Onsager's bound for 36 fermions with twelve internal states around a charge 36

In atomic units and in the continuum, 36 fermions of unit mass, each with twelve internal states, around a fixed charge 36 have H = Σ (pᵢ²/2 − 36/rᵢ) + Σ 1/rᵢⱼ, with 630 pairs. Bound the lowest energy E.

Final and intermediate bounds are rounded outwards (lower ones down, upper ones up), with their coefficients rounded in the safe direction. Gaps and percentages come from the printed numbers.

1. Bare shells. The repulsion is positive and can be dropped. The levels −648/n², with 12n² places each, fill as 12, 24, so E ≥ −648·(12 + 24/4) = −11664.

2. Screened shells. Let v = δ/(e^(δr) − 1). Lowering the centrifugal 1/r² to v² + δv makes −36v solvable (Eckart), with levels −(36/n − nδ/2)²/2 for all ℓ < n. Once n²δ ≥ 72 a level counts as 0, which is higher. Their filled sum is at least
S = −6(36 − δ/2)² − 12(18 − δ)² = −11664 + 648δ − 27δ²/2.
A cloud with potential Q(1/r − v) turns p²/2 − 36/r into Q/36 of the screened operator plus 1 − Q/36 of the bare one, and each is filled separately.

3. One kernel for everything. The kernel w = 1/r − v has a positive Fourier transform (Mathieu's inequality), and w(0) = δ/2. So the w-energy of 36 unit charges and a central −Q, self-energies included, isn't negative: Σ 1/rᵢⱼ ≥ QΣ w(rᵢ) − (36 + Q²)δ/4. Here and below, the rows show the best Q from a scan of integers, and a few others.
Q = 18: E ≥ (1/2)S − (1/2)·11664 − (36/4 + 324/4)δ ≥ −11664 + 234δ − 6.75δ², at least −9637 for δ = 17.
Q = 25: E ≥ (25/36)S − (11/36)·11664 − (36/4 + 625/4)δ ≥ −11664 + 284.7δ − 9.375δ², at least −9503 for δ = 15.
Q = 36: E ≥ S − (36/4 + 1296/4)δ ≥ −11664 + 315δ − 13.5δ², at least −9828 for δ = 12.

4. Onsager's inequality. The kernel (1 − e^(−μr))/r < 1/r is positive definite, and completing its square about a potential u(r)/r with u(0) = 0 gives Σ 1/rᵢⱼ ≥ Σ u(rᵢ)/rᵢ − ½∫(u′² + u″²/μ²)dr − 18μ. For u = Q(1 − rv) the integral term is Q²(δ + δ³/(5μ²))(15 − π²)/36, and (15 − π²)/36 < 1/7. The best μ/δ is near (Q²/315)^(1/3).
Q = 18, μ = δ: E ≥ (1/2)S − (1/2)·11664 − (324/7 + 324/(35·1²) + 36·1/2)δ ≥ −11664 + 250.4δ − 6.75δ², at least −9344 for δ = 19.
Q = 27, μ = 1.3δ: E ≥ (3/4)S − (1/4)·11664 − (729/7 + 729/(35·1.3²) + 36·1.3/2)δ ≥ −11664 + 346.1δ − 10.13δ², at least −8708 for δ = 17.
Q = 36, μ = 1.6δ: E ≥ S − (1296/7 + 1296/(35·1.6²) + 36·1.6/2)δ ≥ −11664 + 419.5δ − 13.5δ², at least −8408 for δ = 16.

5. A trial state. For this bound, take the filling 1s¹² 2p²⁴, which needn't be the atom's own. Average over determinants and drop exchange. By Newton's theorem each pair repels by at most ⟨1/r⟩ of its later member, so each subshell sees a point charge Z* and can be hydrogenic. Within a nodeless one there is a further factor 1 − C(4n, 2n)/16ⁿ, at most 5/8 for 1s and 0.73 for 2p.
1s¹²: Z* = 36 − 5.5·5/8 = 32.5625, energy −12·32.5625²/2 ≤ −6361
2p²⁴: Z* = 36 − 12 − 11.5·0.73 = 15.605, energy −24·15.605²/8 ≤ −730
The sum gives E ≤ −7091.

Result: −8408 ≤ E ≤ −7091. Relative to the trial state's total binding, 7091, the gaps are 64.5% (no repulsion), 34.0% (Onsager, one kernel) and 18.6% (Onsager). Screening with Q = 36 closes 71.2% of the first gap.

Uncertified slack: at Q = 36 and δ = 16 the true one-particle levels are 1s¹² −392.0, 2s¹² −2.0, with 12 left near zero. They sum to about −4728, against S ≈ −4752, so step 2 loses 24. A numerical mean field with exchange gives −7272, which is 181 below the trial bound. That leaves 1112 of the gap 1317 to Onsager's step and that estimate's own error.

Second case. 36 fermions of unit mass, each with twelve internal states, around a fixed charge 37 have H = Σ (pᵢ²/2 − 37/rᵢ) + Σ 1/rᵢⱼ, with 630 pairs.

1. Bare shells. The levels −1369/(2n²), with 12n² places each, fill as 12, 24, so E ≥ −(1369/2)·(12 + 24/4) = −12321.

2. Screened shells. Their filled sum is at least
S = −6(37 − δ/2)² − 12(37/2 − δ)² = −12321 + 666δ − 27δ²/2.

3. Onsager's inequality. The kernel (1 − e^(−μr))/r < 1/r is positive definite, and completing its square about a potential u(r)/r with u(0) = 0 gives Σ 1/rᵢⱼ ≥ Σ u(rᵢ)/rᵢ − ½∫(u′² + u″²/μ²)dr − 18μ. The best μ/δ is near (Q²/315)^(1/3).
Q = 18, μ = δ: E ≥ (18/37)S − (19/37)·12321 − (324/7 + 324/(35·1²) + 36·1/2)δ ≥ −12321 + 250.4δ − 6.568δ², at least −9935 for δ = 19.
Q = 27, μ = 1.3δ: E ≥ (27/37)S − (10/37)·12321 − (729/7 + 729/(35·1.3²) + 36·1.3/2)δ ≥ −12321 + 346.1δ − 9.852δ², at least −9284 for δ = 18.
Q = 36, μ = 1.6δ: E ≥ (36/37)S − (1/37)·12321 − (1296/7 + 1296/(35·1.6²) + 36·1.6/2)δ ≥ −12321 + 419.5δ − 13.14δ², at least −8973 for δ = 16.
Q = 37, μ = 1.6δ: E ≥ S − (1369/7 + 1369/(35·1.6²) + 36·1.6/2)δ ≥ −12321 + 426.3δ − 13.5δ², at least −8957 for δ = 16.

4. A trial state.
1s¹²: Z* = 37 − 5.5·5/8 = 33.5625, energy −12·33.5625²/2 ≤ −6758
2p²⁴: Z* = 37 − 12 − 11.5·0.73 = 16.605, energy −24·16.605²/8 ≤ −827
The sum gives E ≤ −7585.

Result: −8957 ≤ E ≤ −7585. Relative to the trial state's total binding, 7585, the gaps are 62.4% (no repulsion) and 18.1% (Onsager). Screening with Q = 37 closes 71.0% of the first gap.

Uncertified slack: at Q = 37 and δ = 16 the true one-particle levels are 1s¹² −420.5, 2s¹² −3.1, with 12 left near zero. They sum to about −5083, against S ≈ −5121, so step 2 loses 38. A numerical mean field with exchange gives −7775, which is 190 below the trial bound. That leaves 1144 of the gap 1372 to Onsager's step and that estimate's own error.

Rescaling step 1 shows that a state with kinetic energy T has a nuclear attraction of at most 2√(12321T). In the state of energy E, T = −E ≥ 7585 by the virial theorem, and the repulsion is the attraction less 2T. That falls with T here, so ⟨Σ 1/rᵢⱼ⟩ ≤ 2√(12321·7585) − 2·7585 ≤ 4170.